A band-filling lower bound for the attractive Hubbard model on the kagome lattice at n = 1

Spin-½ electrons move on an infinite two-dimensional lattice with sites A, B and C in each cell. Each cell's bonds, with the far end's cell offset in brackets, are A–B, A–C, B–C, B–A(1,0), C–A(0,1), B–C(1,−1). Each site has four bonds.

  H = −Σ_bonds t T_ij + Σ_sites U d_i,

with T_ij = Σ_σ (c†_iσ c_jσ + h.c.), n_i = n_i↑ + n_i↓ and d_i = n_i↑ n_i↓. Here t = 1 and U = −4. There is n = 1 electron per site, and e is the ground-state energy per site. How well does Pauli's principle for the Hubbard operators bound e?

Bounds are rounded outwards (lower ones down, upper ones up). Gaps and percentages come from the printed numbers.

All sites are equivalent, so a ground state averaged over lattice symmetries and spin rotations has ⟨n_iσ⟩ = 1/2. Split c_σ into ξ_σ = c_σ(1 − n_−σ) and η_σ = c_σ n_−σ. Their mean anticommutators are 1/2 and 1/2, with no cross term. On a site Σ_σ η†η = 2d and ξ†η = 0, so for any μ and λ, H − μN is a quadratic form in (ξ, η). Each level ε of the hopping matrix gives it the block [[ε − μ, ε − λ], [ε − λ, ε − μ − 2]]. Since 0 ≤ A†A ≤ {A, A†} for any sum A of these operators, the matching block of occupations lies between 0 and diag(1/2, 1/2). Its least energy f is the sum of the negative eigenvalues of that diagonal matrix times the form's block. They solve E² − τE + D = 0, with τ the product's trace and D its determinant. With both spins,
  e ≥ μ + 2 avg f(ε),
where avg is the mean over the levels.

At wave vector k the levels solve ε³ − (6 + 2 cos k₁ + 2 cos k₂ + 2 cos(k₁ − k₂))ε + 4 + 4 cos k₁ + 4 cos k₂ + 4 cos(k₁ − k₂) = 0. Let w sum the products of t over the walks of j steps from A to each site. By j:
    1: 1 on B(−1,0), C(0,−1), B, C. Σw² = 4.
    2: 4 on A; 1 on A(−1,0), B(−1,0), C(−1,0), B(−1,1), A(0,−1), B(0,−1), C(0,−1), B, C, A(0,1), C(1,−1), A(1,0). Σw² = 28.
    3: 7 on 4 sites; 4 on A; 2 on 10 sites; 1 on 12 sites. Σw² = 264.
    4: 28 on A; 15 on 4 sites; 12 on 4 sites; 11 on 4 sites; 6 on A(−1,1), A(1,−1); 4 on 8 sites; 3 on 4 sites; 2 on A(−1,−1), A(1,1); 1 on 16 sites. Σw² = 3004.
    5: 66 on 4 sites; 60 on A; 36 on 4 sites; 34 on 4 sites; 32 on A(−1,1), A(1,−1); 20 on 8 sites; 17 on 4 sites; 8 on A(−1,−1), A(1,1); 6 on 4 sites; 5 on 8 sites; 4 on 4 sites; 2 on 10 sites; 1 on 12 sites. Σw² = 37824.
    6: 264 on A; 196 on 4 sites; 152 on 4 sites; 139 on 4 sites; 112 on A(−1,1), A(1,−1); 79 on 8 sites; 63 on 4 sites; 44 on A(−1,−1), A(1,1); 32 on 4 sites; 29 on 8 sites; 24 on 4 sites; 12 on A(−2,2), A(2,−2); 11 on 8 sites; 7 on 8 sites; 5 on 4 sites; 3 on 4 sites; 2 on 8 sites; 1 on 16 sites. Σw² = 502784.
The moment M_j = avg ε^j is (−1)^j w at the start, and M_2j = Σw². These and longer walks give M_1 = 0, M_2 = 4, M_3 = −4, M_4 = 28, M_5 = −60, M_6 = 264, M_7 = −784 and M_8 = 3004.

A site's |t| add up to 4, so x = ε/4 lies in [−1, 1], and any polynomial p(x) ≤ f there gives a bound. It suffices that p ≤ 0, p ≤ τ and p² − τp + D ≥ 0, which exact root isolation confirms. The mean of x^j is M_j/4^j, shown rounded where it is long.
  μ = −1.1, λ = 0: τ = ε + 0.1, D = 0.05ε − 0.2475, p = −1.79x² + 2x − 0.621, and −1.1 + 2(−0.621 − 1.79 × 0.25) gives e ≥ −3.2370.
  μ = −0.4, λ = 0.6: τ = ε − 0.6, D = −0.25, p = −0.154x⁴ − 1.131x³ − 1.87x² + 2.805x − 0.956, and −0.4 + 2(−0.956 − 1.87 × 0.25 − 1.131 × (−0.0625) − 0.154 × 0.10938) gives e ≥ −3.1394.
  μ = −0.5, λ = 0.4: τ = ε − 0.5, D = −0.05ε − 0.2275, p = −0.832x⁶ + 0.58x⁵ + 1.967x⁴ − 0.903x³ − 2.665x² + 2.56x − 0.826, and −0.5 + 2(−0.826 − 2.665 × 0.25 − 0.903 × (−0.0625) + 1.967 × 0.10938 + 0.58 × (−15/256) − 0.832 × 33/512) gives e ≥ −3.1166.
For the last, with each entry rounded from its exact value:
ε | τ | D | roots | f | p
−4 | −4.500 | −0.028 | −4.506, 0.006 | −4.506 | −4.593
−3 | −3.500 | −0.078 | −3.522, 0.022 | −3.522 | −3.527
−2 | −2.500 | −0.128 | −2.550, 0.050 | −2.550 | −2.568
−1 | −1.500 | −0.178 | −1.610, 0.110 | −1.610 | −1.612
0 | −0.500 | −0.228 | −0.789, 0.289 | −0.789 | −0.826
1 | 0.500 | −0.278 | −0.333, 0.833 | −0.333 | −0.359
2 | 1.500 | −0.328 | −0.193, 1.693 | −0.193 | −0.197
3 | 2.500 | −0.378 | −0.143, 2.643 | −0.143 | −0.174
4 | 3.500 | −0.428 | −0.118, 3.618 | −0.118 | −0.119

Upper bounds come from trial states. Uncorrelated sites, filled at random so as to minimize just the on-site terms, have energy −2. A BCS state (on-site pair amplitudes up to 0.32) gives e ≤ −2.8454. Separate strips holding 8/9 of the bonds, in matrix-product states of bond dimension 120, give e ≤ −2.8353. A gap is the distance from a lower bound to −2.8454, relative to the energy −2 + 2.8454 = 0.8454 gained over the uncorrelated sites.

Higher degrees use longer walks:
highest degree allowed | μ | λ | lower bound | gap | seconds
2 | −1.1 | 0 | −3.2370 | 46% | 0.3
4 | −0.4 | 0.6 | −3.1394 | 35% | 0.3
6 | −0.5 | 0.4 | −3.1166 | 32% | 0.3
8 | −0.52 | 0.4 | −3.0880 | 29% | 0.3
12 | −0.58 | 0.4 | −3.0863 | 28% | 0.5
16 | −0.64 | 0.4 | −3.0858 | 28% | 0.7
24 | −0.62 | 0.4 | −3.0857 | 28% | 2

Bounding the two parts of H separately gives −1.7350 for the free band (at degree 24) and −2 for the on-site term, or −3.7350 together, a gap of 105%. The table's last row closes 73% of that. With λ = μ, so that no multiple of ξ†η = 0 is added to H − μ Σ c†c, degree 24 gives −3.3964 in place of −3.0857.

Anderson's bound instead spreads one cell of H − μN over equivalent terms of an operator h on the sites A01 B01 C01 A02 C10 A11, numbered from 1, and takes its lowest level over all particle numbers. Sites are named by position, so B10 is site B of cell (1,0). The best weights, at μ = −1.45, round to
  h = −1.39 T_12 − 0.71 T_13 − 1.54 T_23 − 1.98(T_25 + T_26)/2 − 0.24 T_34 − 0.14 T_56 − 1.41 d_1 − 7.73 d_2 − 2.4 d_3 + 0.08 d_4 − 0.54(d_5 + d_6)/2 + 0.33 n_1 + 3.22 n_2 + 0.75 n_3 + 0.01 n_4 + 0.04(n_5 + n_6)/2.
With 0, 1, 2, … electrons the lowest levels are about 0.00, −1.50, −4.47, −4.76, −5.271, −5.282, −5.284, −5.290, −5.280, −5.10, −4.96, −3.59, −3.30. The proved minimum gives e ≥ [−5.2905 − 1.45 × 3]/3 = −3.2135. A separate certificate, not shown, has less rounded coefficients, and its own minimum over all particle numbers gives −3.2105.
Below, n varies, and new upper bounds are from mean-field states.
n | separate parts | degree 24 | cluster | upper bound
1/4 | −1.3466 | −1.0282 | −1.1243 | −0.9377
1/2 | −2.4377 | −1.8990 | −2.0461 | −1.7373
3/4 | −3.2614 | −2.5897 | −2.7048 | −2.3776
1 | −3.7350 | −3.0857 | −3.2105 | −2.8454
The cluster never beats the degree-24 bound here.

Result: −3.0857 ≤ e ≤ −2.8454, a gap of 28%. The lower bound comes from band filling at degree 24, by a separate certificate that is not shown.